Frustrating spins 1/2 on a ring of 3 linked tetrahedra

All 12 sites have spin s = 1/2. H = Σ J Sᵢ·Sⱼ over 21 bonds:
J = 4 on 1–2, 1–3, 2–4, 3–4, 5–6, 5–7, 5–8, 9–12, 10–12, 11–12
J = 1 on 1–12, 4–5
J = x on 1–4, 2–3, 6–7, 6–8, 7–8, 8–9, 9–10, 9–11, 10–11
As x rises from 0, bound the first point x* at which the ground state's total spin changes.

Bounds are rounded outwards (lower ones down, upper ones up), and the intercepts and slopes of the states' lines are rounded up. Percentages come from the printed bounds.

Write H = A + xB. For x ≤ 0, Lieb–Mattis applies to the sublattices {1,4,6…11} and {2,3,5,12}, of spins 8×1/2 = 4 and 4×1/2 = 2, so S = 2. Let E be the lowest energy with S = 2, and F that of the other 6 sectors. Certified diagonalization (<0.1 s) gives, at x = 0:
S | multiplets | energy ≥ | slope ⟨B⟩ ≤
0 | 132 | −18.031 | 1.652
1 | 297 | −18.035 | 1.826
2 | 275 | −18.043 | 2.174
3 | 154 | −14.186 | 2.177
4 | 54 | −6.538 | 2.189
5 | 11 | 1.846 | 2.251
The one sector left out has energy ≥ 10.499.

Split B into solvable pieces, with S(…) summing spins:
  0.5 S(6,7,8)² ≥ 0.5×(1/2)×(3/2) = 0.375; likewise S(9,10,11)²
  S₁·S₄ ≥ −(1/2)×(1/2 + 1) = −0.75
  S₂·S₃ ≥ −(1/2)×(1/2 + 1) = −0.75
  S₈·S₉ ≥ −(1/2)×(1/2 + 1) = −0.75
Subtract the squares' s(s+1) terms, 3×0.75 = 2.25. So B ≥ 2×0.375 − 0.75 − 0.75 − 0.75 − 2.25 = −3.75. By Weyl, F ≥ −18.035 − 3.75x while E's state at x = 0 gives E ≤ −18.042 + 2.174x, so x* ≥ 0.007/5.924 ≥ 0.00118.

E and F are concave, so they lie above their chords and below their states' lines ⟨A⟩ + x⟨B⟩. The spin holds while one of E's lines is under F's chords, and has changed once one of F's lines is under E's chords. A coarse scan first finds the spin changed at x = 0.5, so start there.
x = 0.5: E ≥ −16.959 with line −18.039 + 2.164x, and F ≥ −17.223 (S = 0) with line −18.004 + 1.565x.
  −18.042 + 2.174x minus F's chord is −0.007 at 0 and 0.268 at 0.5, so x* ≥ 0.5×0.007/0.275 ≥ 0.012.
  S = 1's line from x = 0, −18.034 + 1.826x, minus E's chord is 0.009 at 0 and −0.162 at 0.5, so x* ≤ 0.5×0.009/0.171 ≤ 0.027.
x = 0.02: E ≥ −17.9991 with line −18.0425 + 2.1734x, and F ≥ −17.9979 (S = 1) with line −18.0343 + 1.8223x.
  [0, 0.02] is safe: at worst, at 0.02, −17.999 < −17.998.
  −18.0425 + 2.1734x minus F's chord is −0.001132 at 0.02 and 0.2672 at 0.5, so x* ≥ 0.02 + 0.48×0.001132/0.268332 ≥ 0.0220.
  −18.0343 + 1.8223x minus E's chord is 0.001246 at 0.02 and −0.16415 at 0.5, so x* ≤ 0.02 + 0.48×0.001246/0.165396 ≤ 0.0237.
x = 0.024: E ≥ −17.9904 with line −18.0425 + 2.1733x, and F ≥ −17.9907 (S = 0) with line −18.0302 + 1.6493x.
  −18.0425 + 2.1733x minus F's chord is −0.001134 at 0.02 and 0.0003592 at 0.024, so x* ≥ 0.02 + 0.004×0.001134/0.0014932 ≥ 0.02303.
  −18.0343 + 1.8223x minus E's chord is 0.001246 at 0.02 and −0.0001648 at 0.024, so x* ≤ 0.02 + 0.004×0.001246/0.0014108 ≤ 0.02354.
x = 0.0233: E ≥ −17.9919 with line −18.0425 + 2.1733x, and F ≥ −17.9919 (S = 1) with line −18.0343 + 1.8217x.
  −18.0425 + 2.1733x minus F's chord is −0.001134 at 0.02 and 0.00003789 at 0.0233, so x* ≥ 0.02 + 0.0033×0.001134/0.00117189 ≥ 0.02319.
  −18.0343 + 1.8217x minus E's chord is 0.00004561 at 0.0233 and −0.0001792 at 0.024, so x* ≤ 0.0233 + 0.0007×0.00004561/0.00022481 ≤ 0.02345.

So 0.02319 ≤ x* ≤ 0.02345. The width is 1.1% of the lower end, and Weyl's bound reached 5.1% of that end. To first order in x, S = 0 would cross at (−18.031 + 18.043)/(2.174 − 1.652) ≈ 0.0230. Classical spins start to cant near 0.346. Further diagonalization finds a ground state with S = 1 at x = 0.0235; S = 0 at x = 0.5, 1, 1.5, 2, 3, 5 and 10.